Critical couplings of the finite-range well (1 − r²)³ in four dimensions, from Birman–Schwinger traces

In the continuum in four dimensions, H = −∇² − g v(r) (ħ = 1, mass ½), with v(r) = (1 − r²)³ for r < 1 and v = 0 beyond. Bound states with ℓ = 0 appear at couplings g₁ < g₂ < …. Bound the first two from the sums Tₙ = Σⱼ gⱼ⁻ⁿ, then repeat for ℓ = 1 and for ℓ = 2.

Bounds are rounded outwards (lower ones down, upper ones up). Percentages come from the printed numbers.

At zero energy the radial function is f, with f″ + 3f′/r = −g v f and f(0) = 1. It joins 1/r² at r = 1 when the Jost function D(g) = f(1) + f′(1)/2 vanishes. In f = Σ(−g)ⁿfₙ, with f₀ = 1, the step from v fₙ to fₙ₊₁ turns r^p into r^(p+2)/((p + 2)(p + 4)). With D = Σ(−g)ⁿdₙ, so that dₙ₊₁ = ∫₀¹ r v fₙ dr/2:

v f₀ = 1 − 3r² + 3r⁴ − r⁶
f₁ = r²/8 − r⁴/8 + r⁶/16 − r⁸/80
d₁ = 1/4 − 3/8 + 1/4 − 1/16 = 1/16 = 0.0625
v f₁ = r²/8 − r⁴/2 + 13r⁶/16 − 7r⁸/10 + 7r¹⁰/20 − r¹²/10 + r¹⁴/80
f₂ = r⁴/192 − r⁶/96 + 13r⁸/1280 − 7r¹⁰/1200 + r¹²/480 − r¹⁴/2240 + r¹⁶/23040
d₂ = 1/64 − 1/24 + 13/256 − 7/200 + 7/480 − 1/280 + 1/2560 = 307/268800 ≈ 0.001142113
d₃ = 6269/638668800, d₄ ≈ 4.884433×10⁻⁸, d₅ ≈ 1.582955×10⁻¹⁰, d₆ ≈ 3.604299×10⁻¹³

Decimals are shown rounded, and later steps use unrounded values. D is the determinant Π(1 − g/gⱼ) of a positive kernel, so T₁ = d₁, T₂ = d₁T₁ − 2d₂, and so on by Newton's identities:

T₂ = 1/256 − 307/134400 = 109/67200 ≈ 0.001622024
T₃ = 109/1075200 − 307/4300800 + 6269/212889600 = 25309/425779200 ≈ 0.00005944161
T₄ ≈ 3.7151005×10⁻⁶ − 1.8525346×10⁻⁶ + 6.134831×10⁻⁷ − 1.953773×10⁻⁷ ≈ 2.280672×10⁻⁶
T₅ ≈ 8.831299×10⁻⁸, T₆ ≈ 3.426744×10⁻⁹

Positivity means Tₙ^(−1/n) < g₁ < Tₙ₋₁/Tₙ. By Bonferroni's inequalities, the first zero of D cut off at order n is a lower bound for odd n and an upper one for even n. A validated node count gives 25.755352 < g₁ < 25.755353, and brackets give each printed bound's relative error, from the middle of that interval.

n | Tₙ^(−1/n) | Tₙ₋₁/Tₙ | zero at order n
1 | 16.0 (38%) | none | 16.0 (38%)
2 | 24.82 (3.6%) | 38.6 (50%) | none
3 | 25.62 (0.53%) | 27.3 (6.0%) | 24.91 (3.3%)
4 | 25.732 (0.091%) | 26.07 (1.2%) | 25.841 (0.33%)
5 | 25.7510 (0.017%) | 25.825 (0.27%) | 25.7503 (0.020%)
6 | 25.75449 (0.0033%) | 25.772 (0.065%) | 25.75558 (0.00088%)

Four traces also define a 2×2 Ritz problem, (T₁ − gT₂)(T₃ − gT₄) = (T₂ − gT₃)², or g² − 277.8709g + 6531.002 = 0. Its roots G₁ ≈ 25.922 and G₂ ≈ 251.95 give g₁ ≤ 25.93, 1.8 times closer than T₃/T₄, and g₂ ≤ 252. Taking G₂⁻⁴ ≈ 2.48×10⁻¹⁰ out of T₄ raises that trace's bound from 25.73263 to g₁ ≥ 25.73333, which removes 3.1% of its error. Taking G₁⁻² ≈ 0.0014882 out of T₂ gives g₂ ≥ 86, which is 19% below the node count's g₂ ≈ 106.68.

For ℓ = 1, the divisor is (p + 2)(p + 6) and D = f(1) + f′(1)/4:
v f₀ = 1 − 3r² + 3r⁴ − r⁶
f₁ = r²/12 − 3r⁴/32 + r⁶/20 − r⁸/96
d₁ = 1/8 − 3/16 + 1/8 − 1/32 = 1/32 = 0.03125
v f₁ = r²/12 − 11r⁴/32 + 93r⁶/160 − 21r⁸/40 + 11r¹⁰/40 − 13r¹²/160 + r¹⁴/96
f₂ = r⁴/384 − 11r⁶/1920 + 31r⁸/5120 − 3r¹⁰/800 + 11r¹²/7680 − 13r¹⁴/40320 + r¹⁶/30720
d₂ = 1/192 − 11/768 + 93/5120 − 21/1600 + 11/1920 − 13/8960 + 1/6144 = 131/358400 ≈ 0.0003655134
d₃ = 1931/851558400, d₄ ≈ 8.741544×10⁻⁹
T₂ = 1/1024 − 131/179200 = 11/44800 ≈ 0.0002455357
T₃ = 11/1433600 − 131/11468800 + 1931/283852800 = 3467/1135411200 ≈ 3.053519×10⁻⁶
T₄ ≈ 9.5422478×10⁻⁸ − 8.9746592×10⁻⁸ + 7.0862727×10⁻⁸ − 3.4966175×10⁻⁸ ≈ 4.157244×10⁻⁸
Then g² − 621.8075g + 39765.90 = 0, so 70.03 ≤ g₁ ≤ 72.4 and, from T₂, 135 ≤ g₂ ≤ 550.

For ℓ = 2, the divisor is (p + 2)(p + 8) and D = f(1) + f′(1)/6:
v f₀ = 1 − 3r² + 3r⁴ − r⁶
f₁ = r²/16 − 3r⁴/40 + r⁶/24 − r⁸/112
d₁ = 1/12 − 1/8 + 1/12 − 1/48 = 1/48 ≈ 0.02083333
v f₁ = r²/16 − 21r⁴/80 + 109r⁶/240 − 59r⁸/140 + 127r¹⁰/560 − 23r¹²/336 + r¹⁴/112
f₂ = r⁴/640 − 7r⁶/1920 + 109r⁸/26880 − 59r¹⁰/22400 + 127r¹²/120960 − 23r¹⁴/94080 + r¹⁶/39424
d₂ = 1/384 − 7/960 + 109/11520 − 59/8400 + 127/40320 − 23/28224 + 1/10752 = 1007/5644800 ≈ 0.0001783943
d₃ = 15881/18441561600, d₄ ≈ 2.694550×10⁻⁹
T₂ = 1/2304 − 1007/2822400 = 109/1411200 ≈ 0.00007723923
T₃ = 109/67737600 − 1007/270950400 + 15881/6147187200 = 6689/14050713600 ≈ 4.760612×10⁻⁷
T₄ ≈ 9.917942×10⁻⁹ − 1.3779036×10⁻⁸ + 1.7940681×10⁻⁸ − 1.0778201×10⁻⁸ ≈ 3.301386×10⁻⁹
Then g² − 1128.554g + 139341.9 = 0, so 131.9 ≤ g₁ ≤ 141.2 and, from T₃, 202 ≤ g₂ ≤ 988.

In these two cases node counts give g₁ ≈ 70.442 and 133.89, and g₂ ≈ 183.48 and 278.62, so g₂/g₁ goes from 4.14 to 2.60 and 2.08. Bargmann's 1/T₁ now falls short of g₁ by 55% and 64%, and T₂^(−1/2) by 9.4% and 15%. These intervals don't order the second ℓ = 0 level and the first ℓ = 2 level, which the node count puts at g ≈ 106.68 and 133.89.